Contact forces on a line: energy bounds for ABCD with masses 6 : 1 : 1 : 3

Particles on a continuous line, at zero total momentum, have H = Σpᵢ²/2mᵢ − Σgᵢⱼ δ(xᵢ − xⱼ), with ħ = 1, masses m_A = 6, m_B = 1, m_C = 1 and m_D = 3, and couplings g_AB = 1, g_AC = 2, g_AD = 1, g_BC = −1, g_BD = 3 and g_CD = 0. Bound the bottom E of the spectrum of ABCD, and test its stability.

Bounds given as decimals are rounded outwards (lower ones down, upper ones up), and decimal values of ε down. Percentages come from the printed numbers.

Pairs. If the kinetic energy is shared out as Σaᵢⱼpᵢⱼ², with pᵢⱼ conjugate to xᵢ − xⱼ, each attractive pair contributes at least −g²/4a. With μ the reduced mass, the naive a = 1/(6μ) drops the pairs' overall motion, and Hall and Post's a = (mᵢ + mⱼ)/(2μΣm) does not. Their optimized version also mixes spectators' momenta into each pᵢⱼ (particles are numbered alphabetically). Percentages are gaps to the best upper bound, relative to its size.
The attractive pairs AB, AC, AD and BD get a = (7/36, 7/36, 1/12, 2/9) and E ≥ −9/7 − 36/7 − 3 − 81/8 = −1095/56 (183%), or a = (49/132, 49/132, 9/44, 8/33) and E ≥ −33/49 − 132/49 − 11/9 − 297/32 ≥ −13.871 (101%). With p₁₂ = (p₁ − p₂)/2 + (54/143)p₃ + (1/11)p₄, p₁₃ = (p₁ − p₃)/2 + (23/53)p₂ + (229/530)p₄, p₁₄ = (p₁ − p₄)/2 − (1/7)p₂ + (55/182)p₃ and p₂₄ = (p₂ − p₄)/2 − (2/9)p₁ − (53/234)p₃, the shares can be a = (0.21389, 0.57302, 0.16751, 0.57056), rounded down, and E ≥ −8.350 (21%).

Orderings. Cut space into the orderings of the particles, and split each contact's g into shares y and y′ for the two orderings that meet there. In one ordering, give the particles numbers u that step up by y from left to right. Completing the squares |∂ᵢΨ + 2mᵢuᵢΨ|², with Σmu shifted to 0, absorbs those shares and leaves the energy ε = −2[Σmu² − (Σmu)²/Σm], so E ≥ min ε. One choice is y = g/2. Another is Barta's, 2mᵢuᵢ = −∂ᵢ ln ψ for ψ = exp(−Σκᵢⱼ|xᵢ − xⱼ|) with κ = μg, and then ε is ψ's local energy. Mirror images are counted together.
Here κ = 6/7 (AB), 12/7 (AC), 2 (AD), −1/2 (BC), 9/4 (BD) and 0 (CD).
ordering | ε for y = g/2 | 2mu from ψ | its ε
ABCD | −5/11 | −32/7, −25/28, 17/14, 17/4 | −577/98
ABDC | −213/11 | −32/7, −25/28, 17/4, 17/14 | −577/98
ACBD | −179/11 | −32/7, 31/14, −53/28, 17/4 | −8.995
ACDB | −141/11 | −32/7, 31/14, −1/4, 73/28 | −745/98
ADBC | −104/11 | −32/7, −1/4, 101/28, 17/14 | −8.995
ADCB | −14/11 | −32/7, −1/4, 31/14, 73/28 | −745/98
BACD | −69/11 | −73/28, −20/7, 17/14, 17/4 | −767/98
BADC | −23/11 | −73/28, −20/7, 17/4, 17/14 | −767/98
BCAD | −4 | −73/28, −31/14, 4/7, 17/4 | −871/98
BDAC | −114/11 | −73/28, 1/4, 8/7, 17/14 | −417/98
CABD | −21 | −17/14, −8/7, −53/28, 17/4 | −5.648
CBAD | −20/11 | −17/14, −101/28, 4/7, 17/4 | −10.281
Halving is limited by CABD, where u = (0, 1, 3/2, 3) and E ≥ −2[141/4 − (33/2)²/11] = −21 (204%). Barta's choice is limited by CBAD, and gives E ≥ −10.281 (49%).

Best shares. Maximizing min ε, with y + y′ ≥ g at each contact, is a convex problem, whose solution is rounded here. The last column compares its multipliers with the orderings' probabilities in the best one-term trial state, each rounded so that they add up to 1.
ordering | y | ε | probability
ABCD | 0.08, 0.89, 0.27 | −6.984 | 0.017 / 0.023
ABDC | −0.19, 1.39, −0.27 | −7.018 | 0.076 / 0.074
ACBD | 1.26, −1.89, 1.55 | −6.958 | 0.055 / 0.043
ACDB | 1.28, −1.01, 1.45 | −6.992 | 0.075 / 0.068
ADBC | 0.35, 1.61, −1.2 | −6.990 | 0.110 / 0.088
ADCB | 0.41, 1.01, 0.2 | −6.976 | 0.038 / 0.044
BACD | 0.92, 0.89, 0.03 | −7.001 | 0.038 / 0.038
BADC | 1.19, 0.79, −0.03 | −7.048 | 0.133 / 0.121
BCAD | 0.01, 1.11, 0.59 | −7.024 | 0.047 / 0.046
BDAC | 1.55, 0.21, 0.72 | −6.990 | 0.179 / 0.222
CABD | 0.74, −0.43, 1.45 | −7.058 | 0.114 / 0.141
CBAD | −1.01, 1.43, 0.65 | −6.976 | 0.118 / 0.092
So E ≥ −7.058, and with six decimals in y, E ≥ −7.006 (1.6%, 0.09 s).

Upper bounds. The state exp(−Σ c × gap between neighbours) is continuous if each rate c depends only on the two groups that the gap separates, and an ordering then has weight Π1/c, as does its mirror image.
Barta's ψ has c = 32/7 (A|BCD), 73/28 (B|ACD), 17/14 (C|ABD), 17/4 (D|ABC), 153/28 (AB|CD), 33/14 (AC|BD) and 135/28 (AD|BC), and the weighted mean of its unrounded ε gives E ≤ −6.707. Rates (4.6, 2.8, 1.4, 4.4, 5.5, 3, 4.6) give −6.830, and a sum of six such terms gives −6.899 (7.1 s).

Result. The same method bounds the fragments, whose energies are the break-up thresholds. For the whole cluster, −7.006 ≤ E ≤ −6.899. The thresholds obey E(ABD) ≥ −6.050, E(BD) + E(AC) ≥ −5.090, E(BCD) ≥ −3.376 and E(ACD) ≥ −2.746, and the rest are no lower than the last, so ABCD is stable by at least 0.84.